A one-dimensional cluster ABCD with contact forces

The real line holds one particle A of mass 3, one particle B of mass 1, one particle C of mass 3 and a fixed centre D. H = Σpᵢ²/2mᵢ + Σgᵢⱼδ(xᵢ − xⱼ) over six pairs (ħ = 1), where g(AB) = 0, g(AC) = −2, g(AD) = −1, g(BC) = −3, g(BD) = 1 and g(CD) = −1. Is ABCD stable, and where is the bottom E of its spectrum?

Decimal bounds, including those on the margin of stability, are rounded outwards (lower ones down, upper ones up). Percentages come from the printed bounds.

A pair of reduced mass μ has the cusp exp(−κ|x|), with κ = −μg: κ(AB) = 0 × 3/4 = 0, κ(AC) = 2 × 3/2 = 3, κ(AD) = 1 × 3 = 3, κ(BC) = 3 × 3/4 = 9/4, κ(BD) = −1 × 1 = −1 and κ(CD) = 1 × 3 = 3. So AC is bound at −½ × 3 × 2 = −3, AD is bound at −½ × 3 × 1 = −3/2, BC is bound at −½ × 9/4 × 3 = −27/8 and CD is bound at −½ × 3 × 1 = −3/2.

Share each particle's kinetic energy equally among its attractive pairs (two for A, one for B, three for C), which then have reduced masses μ(AC) = 18/5, μ(AD) = 6, μ(BC) = 9/10 and μ(CD) = 9. Dropping the BD repulsion leaves E ≥ −Σμg²/2 = −75/4 = −18.7500.

Barta: E is at least the least Hψ/ψ of any positive ψ. The product ψ of the six cusps cancels every δ, and decays in each gap at the rate a = Σκ of the pairs spanning it. With vᵢ = −∂ᵢ ln ψ/mᵢ, the twelve orderings up to reflection have
ordering | a | v | Hψ/ψ = −Σ½mv² | probability
ABCD | 6, 29/4, 5 | −2, −5/4, 3/4, 0 | −61/8 | 0.0316
ABDC | 6, 29/4, 33/4 | −2, −5/4, 0, 11/4 | −145/8 | 0.0192
ACBD | 6, 33/4, 5 | −2, −3/4, 13/4, 0 | −97/8 | 0.0278
ACDB | 6, 33/4, 5/4 | −2, −3/4, 0, 5/4 | −61/8 | 0.1112
ADBC | 6, 5, 33/4 | −2, 0, −13/4, 11/4 | −181/8 | 0.0278
ADCB | 6, 5, 5/4 | −2, 0, 5/4, 5/4 | −73/8 | 0.1836
BACD | 5/4, 29/4, 5 | −5/4, −2, 3/4, 0 | −61/8 | 0.1519
BADC | 5/4, 29/4, 33/4 | −5/4, −2, 0, 11/4 | −145/8 | 0.0921
BCAD | 5/4, 5, 5 | −5/4, −5/4, 0, 0 | −25/8 | 0.2203
BDAC | 5/4, 33/4, 33/4 | −5/4, 0, 0, 11/4 | −97/8 | 0.0809
CABD | 33/4, 33/4, 5 | −11/4, 0, 13/4, 0 | −133/8 | 0.0202
CBAD | 33/4, 5, 5 | −11/4, 13/4, 0, 0 | −133/8 | 0.0334
The least value, in ADBC, proves E ≥ −181/8 = −22.6250. The probabilities go as 1/Πa, and averaging with their unrounded values gives E ≤ −975/103 ≤ −9.4660.

The v need not be a gradient. Squaring ∂ᵢ + mᵢvᵢ proves E ≥ −max Σ½mv² whenever the separation speeds of two neighbours, before and after their exchange, add up to at least −2g: 0 for AB, 4 for AC, 2 for AD, 6 for BC, −2 for BD and 2 for CD. The centre D keeps v = 0. The optimum rounds to this, with v reversed and negated in mirror images.
ordering | v | Σ½mv²
ABCD | −2.33, −2.3, 0.25, 0 | 10.8821
ABDC | −1.41, −0.85, 0, 2.25 | 10.93715
ACBD | −1.92, −0.18, 3.27, 0 | 10.92465
ACDB | −2.48, −0.78, 0, 1.27 | 10.94465
ADBC | −1.29, 0, −2.85, 1.7 | 10.8924
ADCB | −1.84, 0, 1.22, 2.67 | 10.87545
BACD | −2.31, −2.34, 0, 0 | 10.88145
BADC | −1.13, −1.69, 0, 2 | 10.9226
BCAD | −3.43, −1.82, −0.16, 0 | 10.88945
BDAC | −1.02, 0, 0.31, 2.61 | 10.8825
CABD | −2.04, 0.22, 3.02, 0 | 10.8752
CBAD | −2.3, 2.09, −0.71, 0 | 10.8752
In ADCB, for instance, AD has 1.84 + 0.16 = 2 with DACB, DC has 1.22 + 0.78 = 2 with ACDB and CB has 1.45 + 4.55 = 6 with ADBC. Hence E ≥ −10.94465.

For an upper bound, let the rate in a gap depend freely on the two groups that it separates: a = 6 for A–BCD, 1.9 for B–ACD, 7.5 for C–ABD, 6.5 for D–ABC, 7.5 for AB–CD, 8.7 for AC–BD and 5.9 for AD–BC.
ordering | probability, rounded to sum to 1 | v | Σ½mv² | contacts Σga
ABCD | 0.0398 | −2, −1.5, 1/3, 0 | 7.292 | −22.5 − 6.5 = −29
ABDC | 0.0345 | −2, −1.5, 0, 2.5 | 16.50 | 7.5 − 7.5 = 0
ACBD | 0.0344 | −2, −0.9, 2.2, 0 | 9.635 | −12 − 26.1 + 6.5 = −31.6
ACDB | 0.1175 | −2, −0.9, 0, 1.9 | 9.020 | −12 − 8.7 + 1.9 = −18.8
ADBC | 0.0439 | −2, 0, −1.6, 2.5 | 16.66 | −6 + 5.9 − 22.5 = −22.6
ADCB | 0.1732 | −2, 0, 4/3, 1.9 | 10.47 | −6 − 5.9 − 5.7 = −17.6
BACD | 0.1258 | −1.9, −28/15, 1/3, 0 | 7.198 | −15 − 6.5 = −21.5
BADC | 0.1090 | −1.9, −28/15, 0, 2.5 | 16.41 | −7.5 − 7.5 = −15
BCAD | 0.1599 | −1.9, −4/3, −0.2, 0 | 4.532 | −5.7 − 11.8 − 6.5 = −24
BDAC | 0.0940 | −1.9, 0, 0.4, 2.5 | 11.42 | 1.9 − 8.7 − 15 = −21.8
CABD | 0.0275 | −2.5, −0.4, 2.2, 0 | 12.04 | −15 + 6.5 = −8.5
CBAD | 0.0405 | −2.5, 1.6, −0.2, 0 | 10.72 | −22.5 − 6.5 = −29
The unrounded entries give E ≤ −10.0722, and sums of 3, 8 and 24 such functions give −10.1796, −10.3001 and −10.3602 (1.3 s).

Against E ≤ −10.3602, relative gaps are 81% for shared kinetic energy, 118% for Barta and 5.2% for the unrounded v, whose bound is −10.8986 (30 ms). Dropping the BD repulsion lowers that to −12.203. Uncertified, the optimum's multipliers (and the trial state) give probability 0.165 (0.176) to ADCB, 0.097 (0.130) to BCAD and 0.144 (0.127) to BADC, the trial state's three likeliest orderings, while ⟨δ⟩ is 1.22 (1.35) for AB, 3.84 (3.77) for AC, 4.28 (4.33) for AD, 2.12 (1.96) for BC, 0.87 (1.27) for BD and 4.35 (4.23) for CD.

The same bound on the fragments gives thresholds of at least −8.3334 for B + ACD, at least −6.5871 for D + ABC, −39/8 for AD + BC, at least −4.3714 for A + BCD, −3 for AC + BD, at least −1.5001 for C + ABD and −3/2 for AB + CD. So ABCD is stable, by at least 2.0268, or about 20% of |E|.